Certified correlations of the spin-(½, 3/2) Heisenberg sawtooth chain

Each cell n ∈ ℤ has spins aₙ and bₙ of lengths ½ and 3/2 (ħ = 1), and

H = Σₙ [aₙ·bₙ + bₙ·aₙ₊₁ + 0.5 aₙ·aₙ₊₁].

Bound the mean of O = aₙ·aₙ₊₁, averaged over n, in every ground state, and then other correlations.

Bounds are rounded outwards (lower ones down, upper ones up). Widths come from the printed bounds.

The spectrum of O runs from −0.75 to 0.25. A matrix-product state of bond dimension χ = 16 has energy at most U = −1.871651 per cell. A ground state of H is a trial state for H + tΣₙO, so if that operator's energy is at least L(t), then t⟨O⟩ ≥ L(t) − U.

For t = 0.5, that operator is the sum of the translates of

K = 0.125 a₁·b₁ + 0.875 a₂·b₂ + 0.875 b₁·a₂ + 0.125 b₂·a₃ + 0.5 a₁·a₂ + 0.5 a₂·a₃.

The lowest sectors of K begin at −1.7864 for total spin 3/2, −1.781 for 5/2 and −1.7855 for 7/2. So ⟨O⟩ ≥ (−1.787 + 1.871651)/0.5 ≥ 0.169.

Averaged over translations, any state's density matrix on the consecutive sites a₁, b₁, a₂, b₂, a₃, b₃, a₄, b₄ (written a₁…b₄) has equal marginals on its first and last six spins. Minimizing the energy over all such matrices, at round values of t picked with hindsight from the optimization below, gives:

t | L(t) | ⟨O⟩
−0.1 | −1.89040 | ≤ 0.1875
−0.05 | −1.88101 | ≤ 0.1872
−0.02 | −1.875415 | ≤ 0.1882
0.02 | −1.868003 | ≥ 0.1824
0.05 | −1.86248 | ≥ 0.1834
0.1 | −1.85335 | ≥ 0.1830

With t optimized for each side (in places only coarsely), and shown rounded, the interval closes as follows. Each row rests on separate certificates, which are not printed. At infinite t, H drops out, which leaves a bound on O alone, such as an end of its spectrum. Widths are fractions of the operator's spectral range.

best cluster tried of each length, by L(0) | L(0) | best t found (lower, upper) | ⟨O⟩ | width | time
a₁b₁a₂ | −2.37501 | 2.0, −∞ | −0.002 to 0.25 | 25% | 0.06 s
a₁…b₂ | −1.891 | 0.48, −∞ | 0.115 to 0.25 | 14% | 0.1 s
a₁…a₃ | −1.884 | 0.53, −∞ | 0.170 to 0.25 | 8.0% | 0.09 s
a₁…b₃ | −1.87212 | 0.11, −0.16 | 0.181 to 0.197 | 1.6% | 0.3 s
b₁…b₄ | −1.87181 | 0.0835, −0.10 | 0.1821 to 0.1887 | 0.66% | 1 s
a₁…b₄ | −1.871703 | 0.055, −0.057 | 0.1834 to 0.1872 | 0.38% | 13 s

Without any U, a₁…b₄ allows −0.501 to 0.25; with U = −1.37499 (χ = 1), −0.132 to 0.25; with U = −1.87081 (χ = 2), 0.177 to 0.193.

The same method bounds other means. The last two columns, from the density matrix that gives L(0) and from the trial state, are uncertified.

operator | spectral range | proved on a₁…b₄ | width | at L(0) | trial state
aₙ·bₙ | 2 | −0.989 to −0.975 | 0.70% | −0.982 | −0.982
aₙ·aₙ₊₁ | 1 | 0.1834 to 0.1872 | 0.38% | 0.1853 | 0.1847
bₙ·bₙ₊₁ | 6 | 2.040 to 2.052 | 0.20% | 2.046 | 2.044
aₙ·bₙ₊₁ | 2 | −0.513 to −0.495 | 0.90% | −0.504 | −0.500
aₙ·aₙ₊₂ | 1 | 0.122 to 0.134 | 1.2% | 0.130 | 0.125
bₙ·bₙ₊₂ | 6 | 1.823 to 1.864 | 0.68% | 1.852 | 1.830
aₙ·bₙ₊₂ | 2 | −0.512 to −0.454 | 2.9% | −0.504 | −0.467
aₙ·aₙ₊₃ | 1 | 0.101 to 0.188 | 8.7% | 0.185 | 0.119
bₙ·bₙ₊₃ | 6 | 1.724 to 2.052 | 5.5% | 2.046 | 1.810

These averages over n have consequences. The spins aₙ and bₙ are entangled for at least some n, as −0.975 < −0.75, the limit for separable states. The term 0.5 aₙ·aₙ₊₁ has a positive mean energy, at least 0.091.